Temple's bound with a proved gap for the indenyl anion in the Hubbard model

The neutral parent is C₉H₇, with the SMILES [CH]1C=Cc2ccccc21. Its nine carbons, numbered in that order, have one π orbital each, and the 10 bonds are 1–2–…–9, 1–9 and 4–9. The Hamiltonian is H = −t Σ hᵢⱼ + U Σ nᵢ↑nᵢ↓, where hᵢⱼ = Σσ (c†ᵢσ cⱼσ + h.c.) hops along a bond. Here t = 1 and U = 0.5, so energies are in units of t.

With 10 π electrons and total spin 0, this finite lattice model has 5,292 multiplets, with energies E₀ ≤ E₁ ≤ …. We bound E₀ from both sides, using only products of the Hamiltonian with vectors.

Bounds are rounded outwards: lower ones (including Temple's ρ) down, and upper ones (the mean energies) up. Differences and percentages come from the printed numbers.

Temple's inequality says that a state with mean energy m and variance σ² gives E₀ ≥ m − σ²/(ρ − m), provided that m < ρ ≤ E₁. It follows from ⟨(H − E₀)(H − ρ)⟩ ≥ 0. A Ritz value for E₁ is an upper bound, so it can't serve as ρ. But the repulsion is positive, so no level Eⱼ falls as U grows, and at U = 0 all are known. The Hückel levels are −2.3226, −1.5450, −1.1935, −0.7293, −0.2950, 0.9016, 1.2950, 1.6952 and 2.1935. Listing their occupations from the lowest up, the free singlets begin:

level | occupations | energy
E₀ | 22222 | −12.1708
E₁ | 222211 | −10.9742
E₂ | 2222101 | −10.5808
E₃ | 222121 | −10.5399
E₄ | 22221001 | −10.1806
E₅ | 2221201 | −10.1465

The free E₁ gives ρ = −10.975, but at U = 0.5 the best trial state has m = −10.809448, which is above it. So start from E₄ ≥ −10.181 and raise U in steps, with the start and the steps planned from the numerical low spectrum up to the final U. Eⱼ ≥ x means that at most j levels lie below x, so finding i of them in a window under x leaves at most j − i below the window, there and at all larger U. Residuals verify each value to 10⁻⁴ (0.02 s in all, without the planning).

U | known | eigenvalues found below that | conclusion
0.1 | E₄ ≥ −10.181 | −10.2567, −10.2981 | E₂ ≥ −10.299
0.2 | E₂ ≥ −10.299 | −10.4145 | E₁ ≥ −10.415

So ρ = −10.415 is valid at U = 0.5, whereas such a chain from E₂ is estimated to end near −10.69. The trial states are Lanczos vectors grown from the free ground singlet, which has Σ⟨nᵢ↑nᵢ↓⟩ = 2×0.3918 + 0.3091 + 2×0.3018 + 2×0.2675 + 2×0.2805 = 2.7923, and so m ≈ −12.1708 + 0.5×2.7923. The tridiagonal matrix begins with −10.78, −5.10, −4.28, −1.95, −1.93 on its diagonal and 0.43, 1.47, 2.68, 3.76 beside it. Lehmann's bound is Temple's for the vector of the same Krylov space that makes it highest. Widths are shares of the 0.0354 that m gains in all.

Lanczos steps | m ≥ E₀ | σ² | ρ − m | Temple | width | Lehmann | width
0 | −10.774 | 0.185 | 0.359 | −11.29 | 1458% | −11.29 | 1458%
1 | −10.807 | 0.0122 | 0.392 | −10.839 | 90% | −10.837 | 85%
2 | −10.80903 | 0.00232 | 0.39403 | −10.8150 | 17% | −10.8139 | 14%
3 | −10.8093 | 0.000556 | 0.3943 | −10.8108 | 4.2% | −10.8105 | 3.4%
4 | −10.80941 | 0.000174 | 0.39441 | −10.80986 | 1.3% | −10.80972 | 0.88%
6 | −10.809444 | 0.0000248 | 0.394444 | −10.809507 | 0.18% | −10.809484 | 0.11%
8 | −10.809448 | 0.0000044 | 0.394448 | −10.809460 | 0.034% | −10.809455 | 0.020%

Taking E₀ ≈ −10.809448, after no steps the upper bound is off by 0.035 and Temple's by 0.48. The inequality allows the admixed states to sit at ρ, 0.394 above E₀, while their typical excitation energy σ²/(m − E₀) is 0.185/0.035 ≈ 5.3. The numerical E₁ ≈ −9.601 in place of ρ would narrow Temple's last bracket by a factor of 3.06. Temple's last bound is −10.809460, and Lehmann's best gives −10.809455 ≤ E₀ ≤ −10.809448. This singlet is nondegenerate, with the next at least 0.394448 higher.